A strict-correlation bound on the ground state of four electrons hopping on 10 sites of a square lattice

A finite lattice model has four spin-½ electrons, at most two per site. The sites are A (2,0), B (2,1), C (3,1), D (1,2), E (2,2), F (3,2), G (0,3), H (1,3), J (2,3), K (3,3):

      A
      B C
    D E F
  G H J K

The Coulomb pair energy 120/r is rounded to w = 120, 85, 60, 54, 42, 40, 38, 33 at squared distances r² = 1, 2, 4, 5, 8, 9, 10, 13. A pair on one site has w = 180. With n_i counting the particles on site i, the Hamiltonian is Ĥ = T + W, where W is the total repulsion and T hops with amplitude −t = −10 along the bonds AB, BC, BE, CF, DE, DH, EF, EJ, FK, GH, HJ, JK. E₀ is its lowest eigenvalue.

Bounds are rounded outwards (lower ones down, upper ones up). Gaps come from the printed numbers.

The pair energies are
    A   B   C   D   E   F   G   H   J   K
A 180 120  85  54  60  54  33  38  40  38
B     180 120  85 120  85  42  54  60  54
C         180  54  85 120  33  42  54  60
D             180 120  60  85 120  85  54
E                 180 120  54  85 120  85
F                     180  38  54  85 120
G                         180 120  60  40
H                             180 120  60
J                                 180 120
K                                     180

Upper bounds. Without hopping, the best configuration (list of occupied sites) is ACGK, with repulsion 85 + 33 + 38 + 33 + 60 + 40 = 289, so E₀ ≤ 289. A trial vector from diagonalizing 2025 states of least |S_z| gives E₀ ≤ 270.41, with ⟨n⟩ = A 0.98, B 0.08, C 0.65, D 0.03, E 0.09, F 0.20, G 0.95, H 0.06, J 0.25, K 0.72 (rounding makes them total 4.01). Gaps are relative to the 18.59 that hopping gains.

Lower bounds. For any potential u, Ĥ = (T + Σ u_i n_i) + (W − Σ u_i n_i). The first part describes free fermions, and is at least the sum of its lowest filled levels, which are rounded down here. The second is classical, and is at least its minimum over the 615 configurations.
1. Take u = 0. The filled levels sum to −2·27.39 − 2·16.85 = −88.48. The classical minimum is 289, at ACGK. So E₀ ≥ 200.52 (gap 376%).
2. Take the mean field of the trial occupations, Σ_{j≠i} w_ij ⟨n_j⟩ + 90⟨n_i⟩, rounded and shifted: u = (33, 121, 66, 59, 98, 106, 0, 75, 74, 41). The filled levels sum to −2·1.37 + 2·31.80 = 60.86. The classical minimum is 370 − 301 = 69, at BFGJ. So E₀ ≥ 129.86 (gap 756%).
3. Maximize over u, which is Kohn–Sham theory with the strictly correlated functional, and round: u = (0, 47, 9, 24, 30, 20, 1, 35, 17, 7). The filled levels sum to −2·8.04 − 2·2.67 = −21.42. The classical minimum is 327 − 55 = 272, at ABGK (tied with ACGK, ACHK, ADGK, AEGK and AFGJ). So E₀ ≥ 250.58 (gap 107%).

Before u is rounded, mixtures of the free ground states and of the classical minima share one density, A 1.00, B 0.11, C 0.30, D 0.05, E 0.17, F 0.37, G 0.84, H 0.16, J 0.37, K 0.63 (uncertified). The determinant of the filled levels is itself a trial state, with energy at most 358.2, which is worse than not hopping at all. The gap of 19.83 has two sources: the trial vector lies 12.83 above step 3's sum of levels and 7.00 above its classical minimum. Eight of the vector's likeliest configurations are
configuration | repulsion W | Σu | W − Σu above its minimum | probability
ACGK | 85 + 33 + 38 + 33 + 60 + 40 = 289 | 17 | 0 | 0.436
ACGJ | 85 + 33 + 40 + 33 + 54 + 60 = 305 | 27 | 6 | 0.137
AFGJ | 54 + 33 + 40 + 38 + 85 + 60 = 310 | 38 | 0 | 0.077
AFGK | 54 + 33 + 38 + 38 + 120 + 40 = 323 | 28 | 23 | 0.076
AEGK | 60 + 33 + 38 + 54 + 85 + 40 = 310 | 38 | 0 | 0.060
ABGK | 120 + 33 + 38 + 42 + 54 + 40 = 327 | 55 | 0 | 0.039
ACHK | 85 + 38 + 38 + 42 + 60 + 60 = 323 | 51 | 0 | 0.031
ADGK | 54 + 33 + 38 + 85 + 54 + 40 = 304 | 32 | 0 | 0.018

Changing the hopping, with u optimized anew and each gap relative to that hopping's gain:
t | E₀ ≥, with u = 0 | E₀ ≥, best u | E₀ ≤ | gap
2 | 271.3 | 286.95 | 288.29 | 189%
8 | 218.2 | 262.22 | 277.24 | 128%
10 | 200.5 | 250.58 | 270.41 | 107%
20 | 112.0 | 184.78 | 221.09 | 53%
80 | −418.8 | −300.45 | −231.69 | 13%
200 | −1480.3 | −1344.48 | −1272.37 | 4.6%